The order of the low levels of He₂H₂⁴⁺ (line with spacings R, 2R/3 and R, R = 1.5 bohr)

Two electrons move in the continuum around fixed nuclei: H(1), He(1), He(2) and H(2) lie on a line in that order, with spacings R, 2R/3 and R, where R = 1.5. In atomic units Ĥ = h₁ + h₂ + 1/r₁₂, with h = −∇²/2 − 1/r_H(1) − 2/r_He(1) − 2/r_He(2) − 1/r_H(2). Energies omit the nuclear repulsion, 4/1 + 2·2/1.5 + 2·2/2.5 + 1/4 ≈ 8.517. The point group is D∞h, of whose rotations about the z axis only multiples of 45° are used to sort the states. Levels are numbered 1¹Σg⁺, 2¹Σg⁺, … in each sector. How much of their order can be proved?

Bounds are rounded outwards (lower ones down, upper ones up). Gaps come from the printed numbers.

The states of h below −0.821 are counted by the eigenvalues above 1 of its Birman–Schwinger kernel. Expanding that in 2024 Sturmians, with a bound on the rest, shows that eigenvalue number 31 is at most 0.985, so there are only 30: 6×σg + 4×σu + 4×πu + 2×πg + 2×δg + δu + φu. Gaussian orbitals |i⟩ approximate those, and 2×σu + 3×σg + 2×πu + πg + δg more allow for correlation. Bounds on their residuals prove h ≥ Σ eᵢ|i⟩⟨i| − 0.821(1 − P), where P projects on all 43. These are the main ones used below, with their radius about the centre of charge, their mean inverse distance from each kind of centre (which shows where they sit) and their e:

orbital | √⟨r²⟩ | ⟨1/r_H(1)⟩ | ⟨1/r_He(1)⟩ | e
1σg | 0.782 | 0.52 | 1.71 | −5.448
1σu | 1.16 | 0.60 | 1.41 | −3.841
2σg | 2.03 | 0.78 | 0.66 | −2.637
1πu | 1.51 | 0.46 | 0.81 | −2.615
2σu | 2.3 | 0.76 | 0.73 | −2.211
3σg | 2.1 | 0.47 | 0.61 | −1.981
1πg | 2.2 | 0.47 | 0.55 | −1.790
1δg | 2.5 | 0.36 | 0.48 | −1.539
2πu | 3.1 | 0.35 | 0.45 | −1.431
4σg | 3.6 | 0.38 | 0.41 | −1.342
3σu | 3.1 | 0.46 | 0.39 | −1.309

Without repulsion a configuration has its bare energy, the sum of its e. A state with an electron outside P is only known to lie above −5.448 − 0.821 = −6.269, a ceiling on every bound from these orbitals. Bazley's projection restores part of the repulsion: by Cauchy–Schwarz, 1/r₁₂ is at least the operator that is (Q r₁₂ Q)⁻¹ on a set Q of configurations and 0 elsewhere, so that replacement lowers every level. Here Q holds all 1849 products, and the true Ĥ in the same space gives upper bounds (22 s). Each gap is relative to the level's distance below the one-electron ion at −5.445.

level | leading configuration (uncertified) | its bare energy | lower | upper | gap
1¹Σg⁺ | (1σg)² 97% | −5.448 − 5.448 = −10.896 | −9.743 | −9.674 | 1.6%
1³Σu⁺ | 1σg 1σu 98% | −5.448 − 3.841 = −9.289 | −8.555 | −8.539 | 0.52%
1¹Σu⁺ | 1σg 1σu 90% | −5.448 − 3.841 = −9.289 | −8.188 | −8.116 | 2.7%
1³Σg⁺ | 1σg 2σg 98% | −5.448 − 2.637 = −8.085 | −7.555 | −7.545 | 0.48%
2¹Σg⁺ | 1σg 2σg 94% | −5.448 − 2.637 = −8.085 | −7.488 | −7.459 | 1.4%
1³Πu | 1σg 1πu 97% | −5.448 − 2.615 = −8.063 | −7.403 | −7.389 | 0.72%
1¹Πu | 1σg 1πu 94% | −5.448 − 2.615 = −8.063 | −7.306 | −7.277 | 1.6%
2³Σu⁺ | 1σg 2σu 97% | −5.448 − 2.211 = −7.659 | −7.146 | −7.127 | 1.1%
2¹Σu⁺ | 1σg 2σu 85% | −5.448 − 2.211 = −7.659 | −7.045 | −6.983 | 4.0%
3¹Σg⁺ | 1σg 3σg 71% | −5.448 − 1.981 = −7.429 | −6.934 | −6.917 | 1.2%
2³Σg⁺ | 1σg 3σg 97% | −5.448 − 1.981 = −7.429 | −6.918 | −6.903 | 1.0%
4¹Σg⁺ | (1σu)² 68% | −3.841 − 3.841 = −7.682 | −6.794 | −6.732 | 4.8%
1³Πg | 1σg 1πg 96% | −5.448 − 1.790 = −7.238 | −6.756 | −6.742 | 1.1%
1¹Πg | 1σg 1πg 94% | −5.448 − 1.790 = −7.238 | −6.752 | −6.737 | 1.2%
1³Δg | 1σg 1δg 94% | −5.448 − 1.539 = −6.987 | −6.552 | −6.538 | 1.3%
1¹Δg | 1σg 1δg 94% | −5.448 − 1.539 = −6.987 | −6.550 | −6.535 | 1.4%
2³Πu | 1σg 2πu 91% | −5.448 − 1.431 = −6.879 | −6.491 | −6.478 | 1.3%
2¹Πu | 1σg 2πu 84% | −5.448 − 1.431 = −6.879 | −6.460 | −6.438 | 2.2%
3³Σg⁺ | 1σg 4σg 94% | −5.448 − 1.342 = −6.790 | −6.456 | −6.440 | 1.6%
5¹Σg⁺ | 1σg 4σg 87% | −5.448 − 1.342 = −6.790 | −6.430 | −6.401 | 3.0%
3³Σu⁺ | 1σg 3σu 92% | −5.448 − 1.309 = −6.757 | −6.412 | −6.385 | 2.9%
3¹Σu⁺ | 1σg 3σu 94% | −5.448 − 1.309 = −6.757 | −6.411 | −6.383 | 3.0%

The same calculation puts every other level at −6.279 or above, so exactly 8·1 + 4·2 + 6·3 + 4·6 = 58 states lie lower, counting each level's spin and spatial degeneracy. The proved order is 1¹Σg⁺ < 1³Σu⁺ < 1¹Σu⁺ < 1³Σg⁺ < 2¹Σg⁺ < 1³Πu < 1¹Πu < 2³Σu⁺ < 2¹Σu⁺ < {3¹Σg⁺, 2³Σg⁺} < {4¹Σg⁺, 1³Πg, 1¹Πg} < {1³Δg, 1¹Δg} < 2³Πu < {2¹Πu, 3³Σg⁺} < {5¹Σg⁺, 3³Σu⁺, 3¹Σu⁺}, with overlapping enclosures in braces. Repulsion puts 2³Σg⁺ below 4¹Σg⁺, although 1σg 3σg starts 0.253 above (1σu)².

Separate Temple–Lehmann bounds with correlated Gaussians narrow 1¹Σg⁺ to [−9.67984125, −9.67983814], 1³Σu⁺ to [−8.53977483, −8.53976538] and 1¹Σu⁺ to [−8.1235024, −8.1234801].

Where one configuration makes up at least half of both a triplet and a singlet of the same symmetry, the best of these enclosures test Hund's rule. The means are those of the pure configuration in each spin:

configuration | levels | ⟨r₁₂⟩ | ⟨1/r₁₂⟩ | singlet − triplet | lower level
1σg 1σu | 1³Σu⁺, 1¹Σu⁺ | 1.50, 1.04 | 0.773, 1.34 | [0.41626298, 0.41629473] | triplet
1σg 2σg | 1³Σg⁺, 2¹Σg⁺ | 2.06, 2.01 | 0.559, 0.672 | [0.057, 0.096] | triplet
1σg 1πu | 1³Πu, 1¹Πu | 1.66, 1.48 | 0.704, 0.875 | [0.083, 0.126] | triplet
1σg 2σu | 2³Σu⁺, 2¹Σu⁺ | 2.24, 2.21 | 0.541, 0.666 | [0.082, 0.163] | triplet
1σg 3σg | 2³Σg⁺, 3¹Σg⁺ | 2.10, 2.09 | 0.549, 0.603 | [−0.031, 0.001] | undecided
1σg 1πg | 1³Πg, 1¹Πg | 2.23, 2.21 | 0.525, 0.551 | [−0.010, 0.019] | undecided
1σg 1δg | 1³Δg, 1¹Δg | 2.43, 2.42 | 0.476, 0.487 | [−0.012, 0.017] | undecided
1σg 2πu | 2³Πu, 2¹Πu | 2.98, 2.95 | 0.419, 0.470 | [0.018, 0.053] | triplet
1σg 4σg | 3³Σg⁺, 5¹Σg⁺ | 3.43, 3.42 | 0.365, 0.413 | [0.010, 0.055] | triplet
1σg 3σu | 3³Σu⁺, 3¹Σu⁺ | 2.99, 2.98 | 0.385, 0.388 | [−0.026, 0.029] | undecided